A massless particle in a potential that changes its power in two dimensions: local-energy bounds for a nonlocal operator

In the continuum in two dimensions (ħ = c = 1), H = |p| + V(r), where |p| = √(−∇²) and V = 0.5r√(1 + r²). Bound the lowest level E for m = 0, |m| = 1 and |m| = 3. Gaps are relative to the kinetic energy.

Bounds are rounded outwards (lower ones down, upper ones up). Gaps come from the printed numbers.

Dividing out r^|m| turns each sector into the radial problem in D = 2 + 2|m| dimensions. The kernel of |p| is negative off the diagonal, so Barta's inequality survives: E ≥ inf L, with L = V + (|p|ψ)/ψ, for any positive ψ. Take ψ = z^h Q(z), with z = a²/(a² + r²), h = (D + 1)/2 and a polynomial Q. Since z^h is the Poisson kernel, |p| acts on it by a derivative in a, and further derivatives give |p|z^(h+j) = z^h Tⱼ(z)/a, with T₀ = 2hz − 1 and Tⱼ₊₁ = Tⱼ + [Tⱼ/2 − (1 − z)(hTⱼ + zTⱼ′)]/(h + j). For each number of terms, a is chosen anew and linear programs choose Q, which is rounded to integers, and interval arithmetic proves each infimum. The tables show L at a few radii, the Ritz upper bound from the same functions, and the gap between the two bounds.

For m = 0, D = 2, and the recursion starts with T₀ = −1 + 3z, T₁ = −1/3 − 2z + 5z², T₂ = −1/5 − 3z/5 − 3z² + 7z³ and T₃ = −1/7 − 12z/35 − 6z²/7 − 4z³ + 9z⁴.
- a = 1.2 and Q = 1 give L = V + (−5 + 15z)/6 ≥ 1.34, tightest at r ≈ 1.1. This ψ has ⟨|p|⟩ = 5/6 and ⟨V⟩ ≈ 0.89847.
- a = 1.2 and Q = 7 − 2z give L = V + (−95 + 375z − 150z²)/(18Q) ≥ 1.41, tightest at r ≈ 0.98.
- a = 2 and Q = 1 + 1388z + 1767z² give L = V + (−12256 − 57498z + 24585z² + 185535z³)/(30Q) ≥ 1.482, tightest at r ≈ 0 and 1.1.
- a = 1.2 and Q = 1 + 10907z − 14697z² + 6034z³ give L = V + (−23389 − 225924z + 1401810z² − 1905225z³ + 814590z⁴)/(18Q) ≥ 1.518, tightest at r ≈ 0.45 and 1.4.
- a = 1.5 and Q = 1 − 22z + 437z² − 783z³ + 543z⁴ − 131z⁵ give L ≥ 1.539, tightest at r ≈ 0, 0.72 and 1.6.
terms | L(0.15) | L(0.5) | L(1) | L(2) | L(5) | lower | upper | gap | lower bound's time
1 | 1.704 | 1.576 | 1.349 | 2.064 | 12.05 | 1.34 | 1.7319 | 42% | 8 ms
2 | 1.498 | 1.492 | 1.414 | 2.182 | 12.14 | 1.41 | 1.6375 | 24% | 0.2 s
3 | 1.539 | 1.557 | 1.487 | 1.894 | 9.912 | 1.482 | 1.5600 | 8.3% | 0.2 s
4 | 1.560 | 1.520 | 1.548 | 1.776 | 9.546 | 1.518 | 1.5587 | 4.3% | 0.2 s
6 | 1.585 | 1.554 | 1.549 | 1.585 | 2.916 | 1.539 | 1.5562 | 1.8% | 0.3 s
With up to eight terms Ritz reaches 1.5561, which leaves a gap of 1.8% of the kinetic energy, itself about 0.942.

For |m| = 1, D = 4, and the recursion starts with T₀ = −1 + 5z, T₁ = −1/5 − 2z + 7z², T₂ = −3/35 − 3z/7 − 3z² + 9z³ and T₃ = −1/21 − 4z/21 − 2z²/3 − 4z³ + 11z⁴.
- a = 1.5 and Q = 1 give L = V + (−2 + 10z)/3 ≥ 2.3, tightest at r ≈ 1.3. This ψ has ⟨|p|⟩ = 4/3 and ⟨V⟩ ≈ 1.3347.
- a = 2 and Q = 1 + 3322z give L = V + (−3327 − 33195z + 116270z²)/(10Q) ≥ 2.37, tightest at r ≈ 1.1.
- a = 2.5 and Q = 4 − 19z + 27z² give L = V + (−176 + 3250z − 14980z² + 17010z³)/(175Q) ≥ 2.43, tightest at r ≈ 0 and 1.6.
- a = 2.5 and Q = 5 − 29z + 44z² + 19z³ give L = V + (−814 + 12710z − 73010z² + 67200z³ + 43890z⁴)/(525Q) ≥ 2.44, tightest at r ≈ 0 and 1.5.
- a = 2 and Q = 27 − 235z + 607z² + 289z³ − 1096z⁴ + 542z⁵ give L ≥ 2.4788, tightest at r ≈ 0.93 and 1.7.
terms | L(0.2) | L(0.6) | L(1.2) | L(3) | L(6) | lower | upper | gap | lower bound's time
1 | 2.71 | 2.56 | 2.30 | 4.74 | 17.78 | 2.3 | 2.669 | 24% | 7 ms
2 | 2.47 | 2.45 | 2.37 | 4.50 | 16.60 | 2.37 | 2.505 | 8.8% | 0.1 s
3 | 2.504 | 2.531 | 2.459 | 3.298 | 18.35 | 2.43 | 2.4900 | 3.9% | 0.2 s
4 | 2.513 | 2.534 | 2.457 | 2.638 | 17.93 | 2.44 | 2.4870 | 3.1% | 0.3 s
6 | 2.5354 | 2.4974 | 2.4816 | 2.4844 | 17.46 | 2.4788 | 2.48572 | 0.45% | 0.4 s
With up to eight terms Ritz reaches 2.48570, which leaves a gap of 0.45% of the kinetic energy, itself about 1.54.

For |m| = 3, D = 8, and the recursion starts with T₀ = −1 + 9z, T₁ = −1/9 − 2z + 11z², T₂ = −1/33 − 3z/11 − 3z² + 13z³ and T₃ = −5/429 − 12z/143 − 6z²/13 − 4z³ + 15z⁴.
- a = 2 and Q = 1 give L = V + (−1 + 9z)/2 ≥ 3.72, tightest at r ≈ 1.4. This ψ has ⟨|p|⟩ = 2 and ⟨V⟩ ≈ 2.2298.
- a = 2 and Q = 1 + 3986z give L = V + (−3995 − 71667z + 394614z²)/(18Q) ≥ 3.77, tightest at r ≈ 1.6.
- a = 2.5 and Q = 1 − 7z + 14z² give L = V + (−128 + 3798z − 23562z² + 36036z³)/(495Q) ≥ 3.852, tightest at r ≈ 1.7.
- a = 2.5 and Q = 7 − 43z + 80z² − 30z³ give L = V + (−11060 + 333846z − 1799622z² + 2985840z³ − 1158300z⁴)/(6435Q) ≥ 3.892, tightest at r ≈ 0 and 1.7.
- a = 2 and Q = 154 − 1568z + 5762z² − 8504z³ + 5663z⁴ − 1423z⁵ give L ≥ 3.9174, tightest at r ≈ 1.1 and 1.8.
terms | L(0.3) | L(0.8) | L(2) | L(4) | L(8) | lower | upper | gap | lower bound's time
1 | 4.06 | 3.89 | 3.99 | 8.65 | 32.01 | 3.72 | 4.230 | 21% | 8 ms
2 | 4.48 | 4.19 | 3.88 | 8.07 | 30.63 | 3.77 | 3.941 | 6.9% | 0.1 s
3 | 4.153 | 4.057 | 3.902 | 6.471 | 32.45 | 3.852 | 3.9242 | 2.9% | 0.2 s
4 | 3.989 | 3.984 | 3.914 | 8.160 | 32.51 | 3.892 | 3.9240 | 1.3% | 0.3 s
6 | 3.9937 | 3.9316 | 3.9192 | 7.770 | 32.46 | 3.9174 | 3.92127 | 0.16% | 0.6 s
With up to eight terms Ritz reaches 3.92107, which leaves a gap of 0.15% of the kinetic energy, itself about 2.48.

The step from m = 0 to |m| = 1 is between 0.922 and 0.947.